The sixth electron miniband of a GaAs/AlGaAs superlattice with ten layers in 38 nm

At zero in-plane momentum, an electron's envelope u(z) has H = −(d/dz) p (d/dz) + V, with p = (38.1/m) meV nm² for a relative mass m. These model layers repeat without end:

layer | material | d (nm) | V (meV) | m
1 | Al0.3Ga0.7As | 1 | 250 | 0.092
2 | GaAs | 6 | 0 | 0.067
3 | Al0.2Ga0.8As | 2.5 | 165 | 0.084
4 | GaAs | 5 | 0 | 0.067
5 | Al0.3Ga0.7As | 2 | 250 | 0.092
6 | GaAs | 4 | 0 | 0.067
7 | Al0.4Ga0.6As | 2.5 | 330 | 0.1
8 | GaAs | 6 | 0 | 0.067
9 | Al0.3Ga0.7As | 2 | 250 | 0.092
10 | GaAs | 7 | 0 | 0.067

Enclose miniband 6 for all Bloch vectors, in meV.

All bounds are rounded outwards (lower ones down, upper ones up). Widths, gaps and percentages come from the printed bounds.

A free (Neumann) cut lets u jump, so it can only lower the levels. A hard (Dirichlet) one forces u = 0, and can only raise them. Neither leaves any dependence on the Bloch vector. Cutting all ten interfaces leaves boxes with levels V + p(jπ/d)², from j = 0 if free and j = 1 if hard. Here p ≈ 414.13, 568.66, 453.57, 568.66, 414.13, 568.66, 381.00, 568.66, 414.13, 568.66 and pπ²/d² ≈ 4087.3, 155.90, 716.25, 224.50, 1021.8, 350.78, 601.65, 155.90, 1021.8, 114.54. Rounded outwards, the free levels start 0, 0, 0, 0, 0, 114, 155 and the hard ones 115, 156, 156, 225, 351, 459, 624.

Cutting through the middles of layers 1, 3, 5, 7 and 9 leaves five wells.

between layers | lowest free levels ≥ | lowest hard levels ≤
1 and 3 | 33.3, 167.8 | 88.6, 357.7
3 and 5 | 48.7, 213.2 | 101.3, 412.8
5 and 7 | 77.4, 319.7 | 136.4, 562.3
7 and 9 | 50.3, 207.6 | 78.9, 321.0
9 and 1 | 30.7, 151.1, 390.9 | 72.7, 293.2, 666.5

Sorted, these put miniband 6 in [151.1, 293.2] and miniband 7 above 167.8, which doesn't separate them.

Each level is certified by a count. A layer's solution with end values u and w gives ⟨H − E⟩ = a(u² + w²) − 2buw, where q = √(|E − V|/p), a = pq cot qd and b = pq/sin qd (hyperbolic if E < V). Adding these forms gives an exact Schur complement, a cyclic matrix in which neighbouring interfaces couple by −b (the last by +b if u is antiperiodic). So the levels below E number Σ ⌊qd/π⌋, over layers with E > V, plus that matrix's negative pivots (Wittrick–Williams).

By Floquet theory the bottom of miniband 6 is the sixth antiperiodic level. At E = 177.9, with p and q unrounded in the later columns:

layer | E − V | q | qd | a | b
1 | −72.1 | 0.4173 | 0.417 | 437.89 | 402.35
2 | 177.9 | 0.5593 | 3.356 | 1461.07 | −1495.29
3 | 12.9 | 0.1686 | 0.422 | 170.55 | 186.92
4 | 177.9 | 0.5593 | 2.797 | −885.12 | 940.53
5 | −72.1 | 0.4173 | 0.835 | 253.04 | 184.85
6 | 177.9 | 0.5593 | 2.237 | −250.18 | 404.66
7 | −152.1 | 0.6318 | 1.580 | 262.08 | 103.61
8 | 177.9 | 0.5593 | 3.356 | 1461.07 | −1495.29
9 | −72.1 | 0.4173 | 0.835 | 253.04 | 184.85
10 | 177.9 | 0.5593 | 3.915 | 325.61 | −455.18

From the interface before layer 1, the diagonal is 763.50, 1898.96, 1631.62, −714.57, −632.08, 2.86, 11.90, 1723.15, 1714.11, 578.65 and the corner entry −455.18. These rounded entries have pivots 764, 1687, 306, −829, 435, −75.6, 2177, 1718, 413, 0.51, of the same signs as the exact ones, so the count is 3 + 2 = 5 and the bottom is above 177.9.

The top of miniband 6 is the sixth periodic level. At E = 180.1:

layer | E − V | q | qd | a | b
1 | −69.9 | 0.4108 | 0.411 | 437.17 | 402.71
2 | 180.1 | 0.5628 | 3.377 | 1336.44 | −1374.22
3 | 15.1 | 0.1825 | 0.456 | 168.67 | 187.88
4 | 180.1 | 0.5628 | 2.814 | −941.25 | 994.17
5 | −69.9 | 0.4108 | 0.822 | 251.69 | 185.48
6 | 180.1 | 0.5628 | 2.251 | −258.94 | 411.66
7 | −149.9 | 0.6272 | 1.568 | 260.69 | 104.15
8 | 180.1 | 0.5628 | 3.377 | 1336.44 | −1374.22
9 | −69.9 | 0.4108 | 0.822 | 251.69 | 185.48
10 | 180.1 | 0.5628 | 3.939 | 312.18 | −447.07

From the interface before layer 1, the diagonal is 749.35, 1773.61, 1505.11, −772.58, −689.56, −7.25, 1.75, 1597.13, 1588.13, 563.87 and the corner entry 447.07. These rounded entries have pivots 749, 1557, 292, −893, 417, −89.8, 1889, 1591, 401, −0.84, of the same signs as the exact ones, so the count is 3 + 3 = 6 and the top is below 180.1.

Bisecting on the same count gives the levels for each choice of cut:

cut at | bottom ≥ | top ≤ | excess over the last row's width | time
every interface | 114 | 459 | 1.6×10⁴% | –
every barrier | 151.1 | 293.2 | 6667% | 1.2 s
middle of layer 1 only | 168.6 | 222.7 | 2476% | 0.2 s on average
middle of layer 2 only | 110.7 | 199.3 | 4119% | –
middle of layer 3 only | 168.3 | 189.3 | 900% | –
middle of layer 4 only | 118 | 224 | 4948% | –
middle of layer 5 only | 176.16 | 180.60 | 111% | –
middle of layer 6 only | 109 | 231 | 5710% | –
middle of layer 7 only | 177.19 | 180.32 | 49% | –
middle of layer 8 only | 110 | 229 | 5567% | –
middle of layer 9 only | 168.4 | 194.5 | 1143% | –
middle of layer 10 only | 110.0 | 187.1 | 3571% | –
no cut | 177.94 | 180.04 | – | 0.1 s

The free cut in layer 3 loses about 9.6 at the bottom. Adding γu² just after it and subtracting γu² just before it changes nothing in the uncut crystal, but makes the bound 174.80 at γ = −92, 177.92 at γ = −180 and 138.27 at γ = −370 meV nm. These γ are chosen from the uncut crystal's edge state, as about half, once and twice its p(du/dz)/u ≈ −183 there.

With no cut, the bottom is also at most 177.95 and the top at least 180.03, so the width lies in [2.08, 2.10]. Miniband 5 ends in [109.80, 109.81], so the gap below lies in [68.13, 68.15]. Miniband 7 starts in [230.72, 230.73], so the gap above lies in [50.68, 50.70].